Which excitation classes a density-matrix bound needs: chlorine nitrate (NClO₃), (8e, 8o)

The model geometry is planar Cs, with these bond lengths in Å: Cl–O1 1.69; N–O1 1.44; N–O2 1.17; N–O3 1.17. Angles: O2–N–O1 110°, O3–N–O1 116°, Cl–O1–N 116°. Dihedral: O2–N–O1–Cl 180°. H is the Coulomb Hamiltonian of 8 electrons in the 8 natural orbitals of a ¹A′ CASSCF/cc-pVDZ solution, with 20 inner orbitals (16 a′, 4 a″) kept full. This finite model is defined by its integrals in double precision, and its lower bounds say nothing about the continuum.

Orbitals (Cs labels; main atomic weights):
1 (a′): σ(N–O2); O2 2p 49%, N 2s 31%
2 (a′): σ(N–O3); O3 2p 49%, N 2p 31%
3 (a′): σ(N–O1); O1 2p 54%, N 2p 33%
4 (a″): π(N–O3); O3 2p 69%, N 2p 24%
5 (a″): π*(N–O2, N–O3); N 2p 45%, O3 2p 29%
6 (a′): σ*(N–O1); O1 2p 33%, N 2s 23%, N 2p 23%
7 (a′): σ*(N–O3); N 2p 32%, O3 2p 30%, N 2s 13%
8 (a′): σ*(N–O2); O2 2p 35%, N 2p 32%

The determinant Φ with occupations |22220000⟩ lies at −738.2974 hartree. E is H's lowest singlet eigenvalue, in millihartree (mEh) from there, and −E will be called the correlation energy. If operators are sorted by whether each index is filled or empty in Φ, which classes tighten the lower bound?

Energy bounds are rounded outwards (lower ones down, upper ones up). The gaps and percentages that follow come from the printed numbers.

⟨H⟩ is linear in the one- and two-electron density matrices (the moments), so its minimum under conditions that every state obeys is a lower bound, here certified in interval arithmetic. The minimizing moments are called the optimum. With annihilators a, occupations n = a†a and their total N, ⟨B†B⟩ ≥ 0 for any linear combination B of monomials aa (D), a†a† (Q) or a†a (G). For aaa (T1) or a†aa (T2), the three-electron terms cancel in ⟨B†B + BB†⟩ ≥ 0. The moments are spin-invariant, and obey the sum rules ⟨X(N − 8)⟩ = ⟨XS_z⟩ = 0 for X = 1 or a†a.

Full CI (924 ¹A′ functions) gives a state Ψ with the leading weights |22220000⟩ 0.935, |22202000⟩ 0.020, |22020200⟩ 0.014, |21211010⟩ 0.0077, |02220002⟩ 0.0031, |21211100⟩ 0.0024 and occupations 1.987, 1.976, 1.960, 1.944, 0.056, 0.040, 0.023, 0.014. Ψ proves E ≤ −135.076 and is numerically exact, so a lower bound's gap to that is its own slack. DQG gives E ≥ −150.59 in 0.2 s, a gap of 15.514 mEh, or 11% of the correlation energy.

Write o for an annihilator on the filled orbitals 1, 2, 3 and 4, and v for one on the empty 5, 6, 7 and 8. The column Φ has ⟨B†B⟩, or ⟨B†B + BB†⟩, in Φ for a monomial B on distinct spin orbitals. Moments are uncertified. Barring one class of monomials from the B of DQG gives:
class | monomials | Φ | E ≥ without it | factor on the gap
oo (D) | C(8,2) = 28 | 1 | −154.43 | ×1.25
ov (D) | 8×8 = 64 | 0 | −152.23 | ×1.11
vv (D) | C(8,2) = 28 | 0 | −154.67 | ×1.26
o†o† (Q) | C(8,2) = 28 | 0 | −154.17 | ×1.23
o†v† (Q) | 8×8 = 64 | 0 | −151.74 | ×1.07
v†v† (Q) | C(8,2) = 28 | 1 | −154.09 | ×1.23
o†o (G) | 8×8 = 64 | 0 | −208.2 | ×4.71
o†v (G) | 8×8 = 64 | 0 | −588 | ×29.2
v†o (G) | 8×8 = 64 | 1 | −585 | ×29.0
v†v (G) | 8×8 = 64 | 0 | −210.6 | ×4.87

Without vv, the optimum violates D, for example on orbitals 4 [π(N–O3)], 5 [π*(N–O2, N–O3)] and 8 [σ*(N–O2)]. Take B₁ = a₄↓a₄↑, B₂ = a₅↓a₅↑ and B₃ = a₈↓a₈↑.
rounded mean of | Ψ | optimum
B₁†B₁ = n₄↑n₄↓ | 0.965 | 0.962
B₂†B₂ = n₅↑n₅↓ | 0.022 | 0.029
B₃†B₃ = n₈↑n₈↓ | 0.005 | 0.007
B₁†B₂ = a†₄↑a†₄↓a₅↓a₅↑ | −0.142 | −0.155
B₁†B₃ = a†₄↑a†₄↓a₈↓a₈↑ | −0.001 | −0.016
B₂†B₃ = a†₅↑a†₅↓a₈↓a₈↑ | 0.001 | −0.011
For B = B₁ + 4B₂ + 4B₃, the last column gives ⟨B†B⟩ = 0.962 + 16×0.029 + 16×0.007 − 8×0.155 − 8×0.016 − 32×0.011 = −0.182, against 0.285 in Ψ.

Without o†o†, the optimum violates Q, for example on orbitals 1 [σ(N–O2)], 4 [π(N–O3)] and 5 [π*(N–O2, N–O3)]. Take B₁ = a†₅↑a†₅↓, B₂ = a†₄↑a†₄↓ and B₃ = a†₁↑a†₁↓.
rounded mean of | Ψ | optimum
B₁†B₁ = (1−n₅↑)(1−n₅↓) = 1 − n₅↑ − n₅↓ + n₅↑n₅↓ | 0.965 | 0.965
B₂†B₂ = (1−n₄↑)(1−n₄↓) = 1 − n₄↑ − n₄↓ + n₄↑n₄↓ | 0.021 | 0.020
B₃†B₃ = (1−n₁↑)(1−n₁↓) = 1 − n₁↑ − n₁↓ + n₁↑n₁↓ | 0.004 | 0.008
B₁†B₂ = a₅↓a₅↑a†₄↑a†₄↓ = a†₄↑a†₄↓a₅↓a₅↑ | −0.142 | −0.149
B₁†B₃ = a₅↓a₅↑a†₁↑a†₁↓ = a†₁↑a†₁↓a₅↓a₅↑ | −0.011 | −0.058
B₂†B₃ = a₄↓a₄↑a†₁↑a†₁↓ = a†₁↑a†₁↓a₄↓a₄↑ | 0.002 | −0.001
For B = B₁ + 4B₂ + 3B₃, the last column gives ⟨B†B⟩ = 0.965 + 16×0.020 + 9×0.008 − 8×0.149 − 6×0.058 − 24×0.001 = −0.207, against 0.183 in Ψ.

Without o†v, the optimum violates G, for example on orbitals 1 [σ(N–O2)], 4 [π(N–O3)], 5 [π*(N–O2, N–O3)] and 8 [σ*(N–O2)]. Take B₁ = a†₅↑a₄↑, B₂ = a†₄↓a₅↓ and B₃ = a†₁↑a₈↑.
rounded mean of | Ψ | optimum
B₁†B₁ = n₄↑(1−n₅↑) = n₄↑ − n₄↑n₅↑ | 0.971 | 0.928
B₂†B₂ = (1−n₄↓)n₅↓ = n₅↓ − n₄↓n₅↓ | 0.027 | 0.071
B₃†B₃ = (1−n₁↑)n₈↑ = n₈↑ − n₁↑n₈↑ | 0.005 | 0.051
B₁†B₂ = a†₄↑a₅↑a†₄↓a₅↓ = a†₄↑a†₄↓a₅↓a₅↑ | −0.142 | −0.251
B₁†B₃ = a†₄↑a₅↑a†₁↑a₈↑ = −a†₁↑a†₄↑a₈↑a₅↑ | 0.002 | −0.192
B₂†B₃ = a†₅↓a₄↓a†₁↑a₈↑ = −a†₁↑a†₅↓a₈↑a₄↓ | 0.001 | −0.003
For B = B₁ + 2B₂ + 2B₃, the last column gives ⟨B†B⟩ = 0.928 + 4×0.071 + 4×0.051 − 4×0.251 − 4×0.192 − 8×0.003 = −0.380, against 0.547 in Ψ.

Now add one three-index class to DQG. An eigenvalue is the least value of a condition's mean square over B with coefficients of norm 1, here at the DQG optimum (– if above −10⁻⁵).
class | monomials | Φ | eigenvalue | E ≥ | gap closed
ooo (T1) | C(8,3) = 56 | 1 | – | −150.59 | 0%
oov (T1) | C(8,2)×8 = 224 | 0 | −0.0049 | −145.31 | 34%
ovv (T1) | 8×C(8,2) = 224 | 0 | −0.0054 | −145.91 | 30%
vvv (T1) | C(8,3) = 56 | 1 | – | −150.59 | 0%
o†oo (T2) | 8×C(8,2) = 224 | 0 | −0.0033 | −150.27 | 2.1%
o†ov (T2) | 8×8×8 = 512 | 0 | −0.0053 | −144.97 | 36%
o†vv (T2) | 8×C(8,2) = 224 | 1 | – | −150.59 | 0%
v†oo (T2) | 8×C(8,2) = 224 | 1 | – | −150.59 | 0%
v†ov (T2) | 8×8×8 = 512 | 0 | −0.0049 | −145.85 | 31%
v†vv (T2) | 8×C(8,2) = 224 | 0 | −0.00081 | −150.57 | 0.1%

Within o†ov, the DQG optimum violates T2, for example on orbitals 1 [σ(N–O2)], 4 [π(N–O3)] and 8 [σ*(N–O2)]. For B = a†₄↓a₈↑a₁↑ (braces are anticommutators), {B†, B} = n₁↑(1−n₄↓)n₈↑ + (1−n₁↑)n₄↓(1−n₈↑) = n₄↓ − n₁↑n₄↓ + n₁↑n₈↑ − n₄↓n₈↑ has the mean 0.0013 in Ψ, but −0.0011 in that optimum. Alone, this inequality gives E ≥ −150.56, closing 0.2% of the gap.

Two classes in the same B also bring their cross terms. The best six of the 21 pairs within T1 or T2:
pair | their separate shares | E ≥ | gap closed
oov with vvv | 34% and 0% | −141.93 | 56%
o†ov with v†oo | 36% and 0% | −142.39 | 53%
ooo with ovv | 0% and 30% | −142.51 | 52%
o†vv with v†ov | 0% and 31% | −142.52 | 52%
o†oo with v†ov | 2.1% and 31% | −142.60 | 52%
o†ov with v†vv | 36% and 0.1% | −142.64 | 51%

Across oov and vvv, the DQG optimum violates T1, for example on orbitals 3 [σ(N–O1)], 4 [π(N–O3)], 5 [π*(N–O2, N–O3)], 6 [σ*(N–O1)] and 7 [σ*(N–O3)]. Take B₁ = a₇↑a₆↑a₅↓, B₂ = a₅↑a₃↓a₃↑ and B₃ = a₆↑a₄↓a₃↑, with {B₁†, B₂} = 0.
rounded mean of | Ψ | DQG
{B₁†, B₁} = n₅↓n₆↑n₇↑ + (1−n₅↓)(1−n₆↑)(1−n₇↑) = 1 − n₅↓ − n₆↑ − n₇↑ + n₅↓n₆↑ + n₅↓n₇↑ + n₆↑n₇↑ | 0.9460 | 0.9487
{B₂†, B₂} = n₃↑n₃↓n₅↑ + (1−n₃↑)(1−n₃↓)(1−n₅↑) | 0.0428 | 0.0429
{B₃†, B₃} = n₃↑n₄↓n₆↑ + (1−n₃↑)(1−n₄↓)(1−n₆↑) | 0.0031 | 0.0011
{B₁†, B₃} = −[n₆↑ + (1−n₆↑)]a†₅↓a†₇↑a₄↓a₃↑ = −a†₅↓a†₇↑a₄↓a₃↑ | 0.0239 | 0.0317
{B₂†, B₃} = [n₃↑ + (1−n₃↑)]a†₃↓a†₅↑a₆↑a₄↓ = a†₃↓a†₅↑a₆↑a₄↓ | −0.0028 | −0.0077
For B = B₁ − 3B₂ − 18B₃, the last column gives ⟨B†B + BB†⟩ = 0.9487 + 9×0.0429 + 324×0.0011 − 36×0.0317 − 108×0.0077 = −0.2816, against 1.1728 in Ψ. Alone, this 3×3 block gives E ≥ −150.55, closing 0.3% of the gap.

Across o†ov and v†oo, the DQG optimum violates T2, for example on orbitals 1 [σ(N–O2)], 3 [σ(N–O1)], 7 [σ*(N–O3)] and 8 [σ*(N–O2)]. Take B₁ = a†₈↑a₃↑a₁↑ and B₂ = a†₁↓a₇↓a₁↑.
rounded mean of | Ψ | DQG
{B₁†, B₁} = n₁↑n₃↑(1−n₈↑) + (1−n₁↑)(1−n₃↑)n₈↑ = n₈↑ + n₁↑n₃↑ − n₁↑n₈↑ − n₃↑n₈↑ | 0.9724 | 0.9752
{B₂†, B₂} = n₁↑(1−n₁↓)n₇↓ + (1−n₁↑)n₁↓(1−n₇↓) | 0.0023 | 0.0000
{B₁†, B₂} = [n₁↑ + (1−n₁↑)]a†₁↓a†₃↑a₈↑a₇↓ = a†₁↓a†₃↑a₈↑a₇↓ | 0.0074 | 0.0259
In the last column B₂ has a mean square of about zero, which by Cauchy–Schwarz leaves no room for such a cross term. For B = B₁ − 24B₂, ⟨B†B + BB†⟩ = 0.9752 + 576×0.0000 − 48×0.0259 = −0.2680, against 1.9420 in Ψ. Alone, this 2×2 block gives E ≥ −150.55, closing 0.3% of the gap.

From the best pair, classes are added according to the eigenvalue that they expose at the last optimum.
added | eigenvalue | spin-adapted operators | E ≥ | gap over −E | DQG gap closed | seconds
oov, vvv | −0.0067 | 112 | −141.93 | 5.1% | 56% | 0.3
ovv | −0.0029 | 200 | −139.91 | 3.6% | 69% | 0.6
ooo | −0.00062 | 224 | −139.25 | 3.1% | 73% | 0.6
o†ov | −0.00027 | 416 | −139.21 | 3.1% | 73% | 0.7
v†oo | −0.00067 | 504 | −138.80 | 2.8% | 76% | 0.7
v†vv | −0.00062 | 592 | −137.87 | 2.1% | 82% | 1
v†ov | −0.00030 | 784 | −136.964 | 1.4% | 88% | 2.3
o†oo | −0.00030 | 872 | −136.159 | 0.80% | 93% | 4.1
o†vv | −0.00016 | 960 | −135.524 | 0.33% | 97% | 4.1

With 12% of the operators, oov and vvv bring 57% of what all of T1 and T2 bring.